Sharing the kinetic energy among the terms of the potential −0.25/√r + r⁶

In the continuum in three dimensions, H = −∇² + V(r) (ħ = 1, mass ½), with V(r) = −0.25/√r + r⁶. Bound the lowest level E for ℓ = 1 and ℓ = 3 by splitting H into two one-term problems. Errors, in brackets, are relative to the kinetic energy.

Bounds are rounded outwards (lower ones down, upper ones up), and the scaled levels ε are rounded down. Errors come from the printed numbers.

Give each term a share x of T = −∇². The lowest level of a sum is at least the sum of the lowest levels, which by scaling are 0.25^(4/3) ε/x^(1/3) for −0.25/√r and x^(3/4) ε for r⁶. Each ε is the level for coefficients of unit size. It depends on λ, where the centrifugal term is (λ² − ¼)/r². Validated node counts bound ε from below. The best shares make ⟨T⟩ equal in the pieces' own ground states. Next, λ²/r² can have its own shares y, so that a piece's kinetic part is proportional to x(−d²/dr² − 1/(4r²)) + yλ²/r², and its own λ is λ√(y/x). The best y make the pieces agree on ⟨1/r²⟩ too. Moments are uncertified, as is a piece's slack, which is its energy in the true state minus its lowest level. Errors are measured from the middle of the true level's interval.

For ℓ = 1, λ = 1.5, and the true level has 8.20172 < E < 8.20173, ⟨T⟩ ≈ 6.37 and ⟨1/r²⟩ ≈ 1.52. With ε = −0.286611 and 8.46549, equal shares give −0.057 + 5.034, or E ≥ 4.97 (51%), and ⟨T⟩ ≈ 0.0379 and 7.55. Shares 0.0107 and 0.9893 give −0.20484 + 8.39746, or E ≥ 8.1926 (0.14%), with ⟨T⟩ ≈ 6.38 and 6.37, and ⟨1/r²⟩ ≈ 2.01 and 1.51. With both kinds of share:
term | x | y | own λ | ε | level | ⟨1/r²⟩
−0.25/√r | 0.0037 | 0.0162 | 3.1387 | −0.195626 | −0.19920 | 1.52
r⁶ | 0.9963 | 0.9838 | 1.4906 | 8.42278 | 8.39940 | 1.52
This sums to E ≥ 8.2002 (0.024%), so y removes 83% of the error. The radial function r exp(−½(r/b)²) has ⟨H⟩ ≈ 2.5/b² − 0.213076/√b + 39.375b⁶. At b = 0.617 that is 6.567 − 0.271 + 2.172, so E ≤ 8.47 (4.2%). The radial function r exp(−½(r/b)^2.7) has ⟨H⟩ ≈ 4.27857/b² − 0.238525/√b + 6.96506b⁶. At b = 0.819 that is 6.3787 − 0.2636 + 2.1020, so E ≤ 8.218 (0.26%).

For ℓ = 3, λ = 3.5, and the true level has 18.668538 < E < 18.668539, ⟨T⟩ ≈ 14.2 and ⟨1/r²⟩ ≈ 0.838. With ε = −0.184006 and 18.9027, equal shares give −0.04 + 11.24, or E ≥ 11.2 (53%), and ⟨T⟩ ≈ 0.0243 and 16.9. Shares 0.00421 and 0.99579 give −0.17947 + 18.84298, or E ≥ 18.6635 (0.035%), with ⟨T⟩ ≈ 14.2 and 14.2, and ⟨1/r²⟩ ≈ 0.986 and 0.837. With both kinds of share:
term | x | y | own λ | ε | level | ⟨1/r²⟩
−0.25/√r | 0.0011 | 0.00529 | 7.6754 | −0.115358 | −0.175996 | 0.838
r⁶ | 0.9989 | 0.99471 | 3.4927 | 18.8597 | 18.844139 | 0.838
This sums to E ≥ 18.66814 (0.0028%), so y removes 92% of the error. The radial function r³ exp(−½(r/b)^2.8) has ⟨H⟩ ≈ 9.27173/b² − 0.210209/√b + 16.9455b⁶. At b = 0.808 that is 14.2016 − 0.2339 + 4.7154, so E ≤ 18.684 (0.11%).